Stability against breakup of charges (+4, −1, −1, −1, −1) of masses (∞, 5, 1, 1, 1)

Five point charges move in continuous three-dimensional space, with H = Σ pᵢ²/2mᵢ + Σᵢ<ⱼ qᵢqⱼ/rᵢⱼ and ħ = 1. Particles 1 to 5 have charges +4, −1, −1, −1, −1 and masses ∞, 5, 1, 1, 1. E is the bottom of the spectrum. No exclusion principle is imposed, as if identical particles were bosons or all had different internal states. Labels such as 12 name groups of particles. Is there a bound state, and by how much?

All bounds are rounded outwards (lower ones down, upper ones up). Percentages come from the printed numbers and, except the first trial function's, are rounded down.

By the HVZ theorem the continuum starts at the lowest breakup into two fragments. A trial energy proves binding only against lower bounds on those. A fragment with no attraction counts as 0, and a pair with attraction −g/r and ν = 1/mᵢ + 1/mⱼ has −g²/(2ν). Triples are bounded below by a verified local energy (Barta) or by their pairs, and quadruples by a splitting into triples. Upper bounds come from Gaussians or from their own breakups. Rounded outwards:
12: g = 4, ν = 0.2, energy −40
13, 14, 15: g = 4, ν = 1, energy −8
123, 124, 125: [−44.690, −44.613], at least 11% below its pair 12
134, 135, 145: [−13.684, −13.655], at least 70% below its pair 13
1234, 1235, 1245: [−47.592, −47.461]
1345: [−17.426, −17.299]

The breakups, up to symmetry, are:
fragments | their charges | energy
1234 + 5 | +1, −1 | [−47.592, −47.461]
123 + 45 | +2, −2 | [−44.690, −44.613]
345 + 12 | −3, +3 | −40
1345 + 2 | +1, −1 | [−17.426, −17.299]
134 + 25 | +2, −2 | [−13.684, −13.655]
234 + 15 | −3, +3 | −8
2345 + 1 | −4, +4 | 0
The lowest is 1234 + 5. If the lowest breakup has oppositely charged fragments, their 1/r tail binds them. Here every breakup is of that type. So the system is bound whatever a trial function gives.

A first trial function is exp(−Σ aᵢⱼrᵢⱼ²), with a₁₂ = 110, a₁₃ = a₁₄ = a₁₅ = 1.5 and the rest zero. Its kinetic energy is (3/2)Σaν ≈ (3/2)(110 × 0.2 + 3 × 1.5 × 1) ≈ 39.8. Each ⟨1/r⟩ is √(8/(πΩ)), where Ω is the pair's resistance in a network of conductances aᵢⱼ: Ω₁₂ = 0.009091, Ω₁₃ = Ω₁₄ = Ω₁₅ = 0.6667, Ω₂₃ = Ω₂₄ = Ω₂₅ = 0.6758, Ω₃₄ = Ω₃₅ = Ω₄₅ = 1.333. The potential energy is −4 × 16.74 − 12 × 1.954 + 3 × 1.941 + 3 × 1.382 ≈ −80.4. The total, about −40.6, is 15% short of −47.592.

Sums of such Gaussians, symmetrized and with every aᵢⱼ locally optimized as a random search adds terms, under a growing cap on their widths, give in ball arithmetic the upper bounds U. Margins are relative, and rounded down.
Gaussians | U | margin below −47.592 | below −47.461 (no proof) | seconds
1 | −41.9 | −12.0% | −11.8% | 0.04
4 | −48.2 | 1.27% | 1.55% | 0.2
12 | −48.7 | 2.32% | 2.61% | 1.1
35 | −48.878 | 2.70% | 2.98% | 3.0
100 | −48.889 | 2.72% | 3.00% | 9.9
300 | −48.890 | 2.72% | 3.01% | 56

U first passes −47.592 with four Gaussians. The system is bound, by at least 1.29. A separate splitting of H into triples gives E ≥ −49.22, so the binding energy is at most 1.76.

In the last trial state (⟨1/r⟩ is rounded so as to raise the energy, and ⟨r⟩ is uncertified):
pairs | qᵢqⱼ | ⟨1/r⟩ | ⟨r⟩ | ⟨r⟩ of the pair alone
12 | −4 | 19.901 | 0.0755 | 0.0750
13, 14, 15 | −4 | 2.4499 | 0.661 | 0.375
23, 24, 25 | +1 | 2.3653 | 0.668 | –
34, 35, 45 | +1 | 1.3772 | 1.00 | –